Eight strictly correlated electrons in a dome-shaped cloud

In continuous three-dimensional space, eight electrons have a density ρ ∝ √(1 − r²/4) for r < 2. Pairs at distance d repel with w = exp(−d/5)/d. V is the least mean repulsion of any plan, a joint distribution of the 8 positions with density ρ.

Bounds on V are rounded outwards (lower ones down, upper ones up), and percentages come from the printed numbers unless stated otherwise.

A first bound uses only ∫r²ρ = 8·2 = 16. As Σ_{i<j} d² = 8Σ|r_i|² − |Σr_i|², the mean d² of the 28 pairs is at most (2/7)·16 ≈ 4.571, and since w is falling and convex in d², V is at least 28 times w at that d²: V ≥ 8.53.

Upper bounds. The mean number N(r) within r is 1, 2, … at r = 0.855, 1.09, 1.27, 1.41, 1.55, 1.68, 1.81. Cut ρ into 1600 thin shells of equal weight, deal them into 200 equally likely configurations, optimize each one's angles and rotate it at random. Placing electrons at N(r) = t, 1 + t, 2 + t, … for 0 < t < 1 gives V ≤ 9.8357, the zigzag t, 2 − t, 2 + t, 4 − t, 4 + t, … gives 9.8034, and annealing the deal gives 9.7908 (9 s).

Lower bounds. Suppose w ≥ g = u(r) + u(r′) + Σ_{l≤L} K_l(r, r′) P_l(cos θ) at all radii and mutual angles θ, where each kernel K_l is positive semidefinite. Summed over all pairs and self-pairs, its term is a sum of squared multipole moments, which average at least those of ρ (zero for l > 0). So V ≥ 7∫ρu + ½∬ρρK₀ − ½Σ∫ρK_l(r, r). A semidefinite program finds g in 18 radial splines, and interval arithmetic checks it everywhere, lowering it slightly where needed. Gaps to the best plan are relative to its repulsion:
L | unknowns | V ≥ | gap | time | g at r = r′ = 1.4
0 | 171 | 6.4100 | 35% | 4 s | 0.204
1 | 342 | 9.2379 | 5.6% | 5 s | 0.337 + 0.190 cos θ
2 | 513 | 9.6884 | 1.0% | 5 s | 0.379 + 0.254 cos θ + 0.079 P₂
3 | 684 | 9.7698 | 0.21% | 7 s | 0.401 + 0.294 cos θ + 0.126 P₂ + 0.031 P₃
4 | 855 | no gain | 0.21% | 6 s | 0.402 + 0.295 cos θ + 0.126 P₂ + 0.031 P₃
Terms of g under 0.0005 in size are left out.

So 9.7698 ≤ V ≤ 9.7908. What follows is uncertified. In the best plan, multipole fluctuations account for 3% of the unrounded gap (l = 0), 10% (l = 1), 17% (l = 2) and 8% (l = 3). The rest is any other l, w − g on the plan's pairs, and discretization.

The bound's derivative approximates the Kantorovich potential v = δV/δρ; a trap −v would balance the repulsion. The last three columns are averages over the best plan, for an electron at r and for the count within r:
r | N(r) | ρ | v − v(1.9) | outward force | distance to nearest neighbour | count's variance
0.49 | 0.20 | 0.39 | 1.70 | 0.72 | 1.5 | 0.16
0.72 | 0.61 | 0.38 | 1.49 | 1.1 | 1.5 | 0.24
0.95 | 1.35 | 0.36 | 1.22 | 1.3 | 1.5 | 0.26
1.1 | 2.04 | 0.34 | 1.02 | 1.3 | 1.5 | 1.37
1.2 | 2.59 | 0.32 | 0.891 | 1.3 | 1.6 | 1.36
1.4 | 3.90 | 0.29 | 0.624 | 1.3 | 1.5 | 0.81
1.5 | 4.63 | 0.27 | 0.492 | 1.3 | 1.5 | 0.93
1.6 | 5.41 | 0.24 | 0.363 | 1.3 | 1.5 | 1.79
1.7 | 6.19 | 0.21 | 0.237 | 1.2 | 1.6 | 1.15
1.8 | 6.94 | 0.18 | 0.117 | 1.2 | 1.6 | 0.84
1.9 | 7.60 | 0.13 | 0 | 1.1 | 1.7 | 0.26

How closely the rounded series for g follow w at r = r′ = 1.4:
θ | w | L = 1 | L = 2 | L = 4
15° | 2.543 | 0.521 | 0.695 | 0.825
30° | 1.194 | 0.502 | 0.648 | 0.746
45° | 0.753 | 0.471 | 0.578 | 0.637
60° | 0.540 | 0.432 | 0.496 | 0.520
75° | 0.417 | 0.386 | 0.413 | 0.417
90° | 0.340 | 0.337 | 0.340 | 0.339
105° | 0.289 | 0.288 | 0.282 | 0.286
120° | 0.254 | 0.242 | 0.242 | 0.252
150° | 0.215 | 0.172 | 0.208 | 0.215
180° | 0.204 | 0.147 | 0.204 | 0.202

Each program's dual is a relaxed pair distribution. In any plan 8 + 2⟨Σ_{i<j} P_l(cos θ)⟩ is a mean square, but these distributions need to keep it nonnegative only for l ≤ L:
l | L = 1 | L = 2 | L = 4 | plan
1 | 0.1 | 0.1 | 0.2 | 0.2
2 | −18 | 0.2 | 0.3 | 0.2
3 | 19 | −11 | 0.3 | 0.5
4 | 23 | 33 | 13 | 15
5 | −4 | 2.4 | 16 | 10
6 | −0.7 | 12 | 6 | 11

Some of the plan's configurations, as radii and angles from the outermost, with their repulsion before rounding:
1.9 at 0°, 1.5 at 98°, 1.5 at 95°, 1.5 at 93°, 1.4 at 91°, 1.4 at 90°, 1.2 at 176°, 0.39 at 14°: repulsion 9.81
1.8 at 0°, 1.6 at 126°, 1.5 at 93°, 1.5 at 92°, 1.3 at 82°, 1.3 at 82°, 1.2 at 160°, 0.57 at 52°: repulsion 9.86
1.8 at 0°, 1.6 at 111°, 1.6 at 122°, 1.4 at 83°, 1.3 at 82°, 1.3 at 78°, 1.1 at 160°, 0.67 at 57°: repulsion 9.92
1.9 at 0°, 1.8 at 117°, 1.7 at 113°, 1.7 at 111°, 1.1 at 71°, 1.0 at 68°, 0.92 at 63°, 0.76 at 177°: repulsion 9.69
1.9 at 0°, 1.9 at 115°, 1.7 at 111°, 1.7 at 109°, 1.1 at 71°, 1.0 at 69°, 0.87 at 63°, 0.82 at 179°: repulsion 9.70